6 to 78 fermions held together by springs and a Gaussian core

N identical fermions move in the three-dimensional continuum at zero total momentum, with H = Σpᵢ²/2m + Σv(rᵢⱼ) over all pairs and v(r) = r² + 8 exp(−(r/0.5)²). Units are ħ = m = 1. They have four spin states. Bound the bottom E of the spectrum when these hold 2 + 2 + 1 + 1, 4 + 4 + 4 + 3, 9 + 9 + 9 + 8 or 20 + 20 + 19 + 19 particles.

Bounds are rounded outwards (lower ones down, upper ones up), with each boson energy in the summary rounded up. Gaps come from the printed numbers.

Pairs. At zero total momentum H is the sum over pairs of ap² + v with a = 2/N (Hall–Post), so an even pair is above that operator's lowest even level, and an odd pair above its lowest odd one. Even pairs outnumber odd ones by at most Σ(column − row) over the Young diagram whose columns are the spin populations.
Stars. H is also half the sum, over each choice of a central particle, of the others moving independently around it in ap² + v with a = 1/(N − 1) (Lévy-Leblond). They must fill its levels by Pauli's rule. Let Fₙ be the sum of the lowest n states; labels such as 1p count the levels within a partial wave. A spin state with n particles then contributes [(N − n)Fₙ + nFₙ₋₁]/2.
Upper bounds come from determinants of oscillator orbitals, the lowest being exp(−r²/2s), filled in the order x, y, z, xx, xy, xz, yy, …. With Q quanta, their internal kinetic energy is (Q + (3/2)(N − 1))/2s, and their potential energy is a sum of Talmi integrals Iₖ, the means of v in the densities r²ᵏ exp(−r²/2s). As v is convex in r², any tangent α + λr² lies below it, and that solvable problem bounds E from the same side (envelope theory).

N = 2 + 2 + 1 + 1. At a = 1/3 the even and odd levels are at least 2.504 and 3.176. The diagram gives 5, so at least 5 of the 15 pairs are odd, and E ≥ 10 × 2.504 + 5 × 3.176 ≥ 40.92. At a = 1/5 the lowest states are at or above 2.202 (1s) and 2.627 (1p ×3), so E ≥ 4 F₂ + 7 F₁ = 4 × 4.829 + 7 × 2.202 ≥ 34.73. The determinant has Q = 2 and ⟨H⟩ = 4.75/s + (39/4)I₀ + (9/2)I₁ + (3/4)I₂. At s = 0.412, I₀, I₁, … ≈ 2.13445, 2.26914, 2.93268, so ⟨H⟩ ≈ 11.529 + 33.222 and E ≤ 44.76. The tangent at r = 1.12 has α ≈ 0.3187 and λ ≈ 0.7881, so E ≥ 15α + 9.5√(12λ) ≥ 33.99.

N = 4 + 4 + 4 + 3. At a = 2/15 the even and odd levels are at least 2.012 and 2.301. The diagram gives 0, so on average at least 52.5 of the 105 pairs are odd, and E ≥ 52.5 × 2.012 + 52.5 × 2.301 ≥ 226.4. At a = 1/14 the lowest states are at or above 1.782 (1s) and 1.940 (1p ×3), so E ≥ 16.5 F₄ + 12 F₃ + 1.5 F₂ = 16.5 × 7.602 + 12 × 5.662 + 1.5 × 3.722 ≥ 198.9. The determinant has Q = 11 and ⟨H⟩ = 16/s + (165/4)I₀ + 45I₁ + (75/4)I₂. At s = 0.3, I₀, I₁, … ≈ 2.1761, 1.8753, 2.2104, so ⟨H⟩ ≈ 53.33 + 215.60 and E ≤ 269.0. The tangent at r = 1.04 has α ≈ 0.5631 and λ ≈ 0.5771, so E ≥ 105α + 32√(30λ) ≥ 192.2.

N = 9 + 9 + 9 + 8. At a = 2/35 the even and odd levels are at least 1.714 and 1.841. The diagram gives −85, so at least 340 of the 595 pairs are odd, and E ≥ 255 × 1.714 + 340 × 1.841 ≥ 1063. At a = 1/34 the lowest states are at or above 1.551 (1s), 1.617 (1p ×3) and 1.743 (1d ×5), so E ≥ 39 F₉ + 27 F₈ + 4 F₇ = 39 × 15.117 + 27 × 13.374 + 4 × 11.631 ≥ 997. The determinant has Q = 50 and ⟨H⟩ = 50.5/s + (1179/8)I₀ + (1917/8)I₁ + (377/8)I₂ + (819/8)I₃ + (117/2)I₄. At s = 0.219, I₀, I₁, … ≈ 2.409, 1.732, 1.764, 2.055, 2.440, so ⟨H⟩ ≈ 231 + 1206 and E ≤ 1437. The tangent at r = 1.02 has α ≈ 0.6434 and λ ≈ 0.5014, so E ≥ 595α + 101√(70λ) ≥ 981.

N = 20 + 20 + 19 + 19. At a = 1/39 the even and odd levels are at least 1.523 and 1.580. The diagram gives −607, so at least 1805 of the 3003 pairs are odd, and E ≥ 1198 × 1.523 + 1805 × 1.580 ≥ 4676. At a = 1/77 the lowest states are at or above 1.408 (1s), 1.438 (1p ×3), 1.495 (1d ×5), 1.580 (1f ×7) and 1.688 (1g ×9), so E ≥ 58 F₂₀ + 79 F₁₉ + 19 F₁₈ = 58 × 31.009 + 79 × 29.321 + 19 × 27.633 ≥ 4639. The determinant has Q = 174 and ⟨H⟩ = 144.75/s + ⟨V⟩. At s = 0.166, ⟨H⟩ ≈ 872 + 6049 and E ≤ 6921. The tangent at r = 0.993 has α ≈ 0.7660 and λ ≈ 0.3803, so E ≥ 3003α + 289.5√(156λ) ≥ 4530.

Summary. The first bound puts every pair in the even level. The gap is between the best lower bound and the upper one, relative to the trial state's kinetic energy.
N | no Pauli rule | parity | stars | envelope | upper bound | gap
2 + 2 + 1 + 1 | 37.56 | 40.92 | 34.73 | 33.99 | 44.76 | 33% (parity)
4 + 4 + 4 + 3 | 211.2 | 226.4 | 198.9 | 192.2 | 269.0 | 80% (parity)
9 + 9 + 9 + 8 | 1019 | 1063 | 997 | 981 | 1437 | 162% (parity)
20 + 20 + 19 + 19 | 4573 | 4676 | 4639 | 4530 | 6921 | 257% (parity)
Subtracting the energy of a Gaussian state of as many bosons proves that antisymmetry costs at least 40.92 − 40.69 = 0.23 for N = 6; for the rest it proves nothing.